¹³C in the p3/2–p1/2 shell model with a surface delta force

¹³C is modelled as four protons and five neutrons outside an inert ⁴He core, in the finite basis of the orbits 0p3/2 and 0p1/2 at ε = 0 and 3 MeV. They interact only through the surface delta force −4πA δ(Ω₁₂), with all radial integrals set to 1 and A = 2 MeV for pairs of isospin 0 and 1.2 MeV for isospin 1. Bound the ground-state energy E, the lowest of 21 levels.

After allowing for any numerical error, bounds are rounded outwards (lower ones down, upper ones up). Gaps come from the printed numbers, and each set of other percentages is rounded to sum to 100%, counting any unlisted rest.

Diagonal elements of the interaction V, in MeV:
p3/2–p3/2, J = 0…3: −2.40, −2.40, −0.48, −2.40
p3/2–p1/2, J = 1, 2: −4.00, −2.40 (T = 0) and 0, −0.96 (T = 1)
p1/2–p1/2, J = 0, 1: −1.20, −2.00
Between J = 0 pairs in p3/2, p1/2, V ≈ [−2.40, −1.70; −1.70, −1.20].

Average over all determinants of protons (p3/2)⁴, neutrons (p3/2)⁴ (p1/2)¹. Pair counts times means of the unrounded V, isospin 0 then 1, are 10·(−2.400) + 18·(−0.800) for p3/2–p3/2 and 2·(−3.000) + 6·(−0.600) for p3/2–p1/2. With Σε = 3, this centroid, which E can't exceed, is about −45.00.

H is the sum over 36 pairs of V + (ε₁ + ε₂)/8, whose lowest eigenvalues, with their (J, T), are at least −5.757 (1, 0), −3.383 (0, 1), −2.401 (3, 0) and −2.026 (2, 0). So E ≥ 36·(−5.757) ≥ −207.26. By Sasaki's bound one pair state holds at most (9 − 1)/2 = 4 pairs, so filling the multiplets gives E ≥ 12·(−5.757) + 12·(−3.383) + 12·(−2.401) ≥ −138.50.

Minimizing ⟨H⟩ over two-body density matrices that obey necessary conditions gives a lower bound. Coupled to good angular momentum, the matrix has 15 entries, with ⟨T²⟩ ≥ 3/4. D, Q and G require ⟨O†O⟩ ≥ 0 for O = aa, a†a† and a†a, and T1 and T2 require ⟨O†O + OO†⟩ ≥ 0 for a†a†a† and a†a†a, in blocks labelled by the rank and isospin of O. Where a row's optimum clearly violates a block not yet imposed, one is named.
conditions | blocks, largest size | E ≥ | gap | violated eigenvalue | time
D | 6, 3 | −150.26 | 1726% | G(1, 0): −5.4 | 20 ms
DQ | 12, 3 | −49.71 | 50% | G(1, 0): −0.27 | 20 ms
DG | 14, 4 | −50.02 | 55% | Q(0, 1): −0.11 | 20 ms
DQG | 20, 4 | −47.37 | 11% | T2(3/2, 1/2): −0.077 | 30 ms
+T1 | 27, 5 | −47.37 | 11% | T2(3/2, 1/2): −0.077 | 50 ms
+T2 | 36, 17 | −47.31 | 9.8% | – | 80 ms
From above, Hartree–Fock (70 ms) gives −44.99 and diagonalization (21 states, 9 ms) gives −46.72. So −47.31 ≤ E ≤ −46.72 MeV, with the lower bound from the +T2 row, whose own certificate isn't printed. Gaps to that upper bound are shares of 6.00 MeV, the depth of V's lowest eigenvalue.

In the trial state, the DQG certificate's squares make up its gap of 0.65 MeV (G 83%, Q 17%). Of its 8 G blocks, this matters most. Listed, from unrounded values, are the lowest eigenvalue at the DQ optimum, the MeV lost if the block is dropped, its squares' value in the trial state, and the main transitions in its leading square.
block | eigenvalue | loss | value | transitions
(1, 0) | −0.27 | 2.3 | 0.52 | 65% p3/2→p3/2, 24% p1/2→p3/2, 10% p1/2→p1/2

The orbits' occupations (uncertified), and the number of pairs in the fullest J = 0 isotriplet, with I the total spin:
optimum | p3/2 | p1/2 | pairs | ⟨I²⟩
DQ | 6.72 | 2.28 | 2.79 | −3.1
DQG | 6.99 | 2.01 | 2.55 | 0.6
+T1 | 6.99 | 2.01 | 2.55 | 0.6
+T2 | 6.95 | 2.05 | 2.51 | 0.4
Hartree–Fock | 8.00 | 1.00 | 3.00 | 0.8
diagonalization | 7.31 | 1.69 | 2.80 | 0.8
The +T2 optimum is still no state, as an odd number of nucleons has ⟨I²⟩ ≥ 3/4.

With ⟨H⟩ ≤ −46.72 added, the last rung proves that the lowest state has, on average, 6.12 to 7.72 nucleons in p3/2 and 1.28 to 2.88 in p1/2. So p3/2 holds at least 0.28 fewer than the 8 of simple filling.